Lowest level of a nonomino with free, hard and attractive walls

· A B ·
C D E F
G H I ·

In the union of these 9 unit squares, a particle has the energy ∫|∇ψ|² + ∮αψ², so that ∂ψ/∂n + αψ = 0 on the boundary. Here α = −1 along the left of A and the right of F; α = ∞ (hard, ψ = 0) along the top of AB and the top of F; and α = 0 (free, or Neumann) on every other wall. Bound the lowest eigenvalue λ, in the continuum, and decide its sign. Also bound s = ∫ψ² over the walls with α = −1, for the normalized ground state.

Bounds are rounded outwards (lower ones down, upper ones up). Gaps and the bounds on s come from the printed numbers.

Along a straight run of squares, the energy per unit probability is at least the lowest level of an interval with the same length and end coefficients.

direction | runs | length | α at the ends | level ≥
along x | AB | 2 | −1, 0 | −1.067
along x | CDEF | 4 | −1, 0 | −1.002
along x | GHI | 3 | 0, 0 | 0
along y | ADH, BEI | 3 | 0, ∞ | 0.274
along y | CG | 2 | 0, 0 | 0
along y | F | 1 | 0, ∞ | 2.467

No square's two runs are cheaper than C's, so slicing gives λ ≥ −1.002.

From above, try a piecewise bilinear ψ with these corner values:

 ·  0  0  0  ·
19 15  7  0  0
19 17 13  8  5
20 19 15 14  ·

Summed over A to I, ∫|∇ψ|² = (886 + 196 + 64 + 328 + 514 + 276 + 28 + 120 + 166)/6 = 1289/3 and ∫ψ² = (1516 + 196 + 11056 + 6244 + 2020 + 516 + 12670 + 9276 + 5704)/36 = 24599/18. The integral of ψ² is 250/3 where α = −1. So λ ≤ 6234/24599 ≤ 0.2535.

Hersch's method gives each shared edge its own number p, and adds p∫ψ² over that edge to the energy on one side and −p∫ψ² on the other, which changes nothing in total. Each square then separates into intervals with these Robin coefficients at their ends (α at walls), and λ is at least the lowest square's level. The table gives each interval's two coefficients and its ground state, with rounded constants and coordinates measured within the square, and adds up the exact levels, each rounded down.

square | x ends: ground state | y ends: ground state | level ≥
A | (−1, 0.47): cosh(1.09(1−x) + 0.46) | (−0.49, ∞): sin(1.18(1−y)) | −1.197 + 1.382 = 0.185
B | (−0.47, 0): cosh(0.744(1−x)) | (−0.74, ∞): sin(0.861(1−y)) | −0.554 + 0.740 = 0.186
C | (0, 0.28): cos(0.506x) | (−0.07, 0): cosh(0.268(1−y)) | 0.255 − 0.072 = 0.183
D | (−0.28, 0.32): sinh(0.221(1−x) + 0.85) | (−0.15, 0.49): cos(0.489y + 0.30) | −0.049 + 0.238 = 0.189
E | (−0.32, 0.92): sin(0.504(1−x) + 0.50) | (−0.46, 0.74): sinh(0.235(1−y) + 0.33) | 0.253 − 0.056 = 0.197
F | (−0.92, −1): cosh(1.51x − 0.71) | (0, ∞): cos(πy/2) | −2.274 + 2.467 = 0.193
G | (0, 0.12): cos(0.340x) | (0, 0.07): cos(0.262y) | 0.115 + 0.068 = 0.183
H | (−0.12, 0.19): cos(0.215x + 0.51) | (0, 0.15): cos(0.378y) | 0.046 + 0.142 = 0.188
I | (−0.19, 0): cosh(0.450(1−x)) | (0, 0.46): cos(0.630y) | −0.203 + 0.397 = 0.194

Hence λ ≥ 0.183, set by C and G. Subdividing tightens this. Each row below uses the optimal p on its grid for the lower bound, and Rayleigh–Ritz with piecewise biquadratic functions for the upper one. The best trial state's kinetic energy is 0.309. Graded parts grow as 1:3:5:… from both ends.

parts per side | numbers p | functions | lower | upper | gap/kinetic energy | time
1 | 11 | 43 | 0.188 | 0.219 | 10% | 5 ms
2 equal | 58 | 159 | 0.196 | 0.215 | 6.1% | 10 ms
4 graded | 260 | 607 | 0.2030 | 0.2110 | 2.6% | 20 ms
8 graded | 1096 | 2367 | 0.2064 | 0.2098 | 1.1% | 70 ms
16 graded | 4496 | 9343 | 0.2079 | 0.2093 | 0.45% | 0.4 s

The attraction is too weak to pull λ below zero, which the printed certificate is the first to prove.

If α = −1 is changed to β, the old ground state shows that the new level is at most 0.2093 + (β + 1)s.

β | lower | upper | hence
−1.5 | 0.0588 | 0.0627 | s ≤ 0.301
−1.1 | 0.1963 | 0.1984 | s ≤ 0.130
−0.9 | 0.2166 | 0.2185 | s ≥ 0.0730
−0.5 | 0.2421 | 0.2439 | s ≥ 0.0656

The best biquadratic trial state has s = 0.0993, with 69.7% along the left of A and 30.3% along the right of F.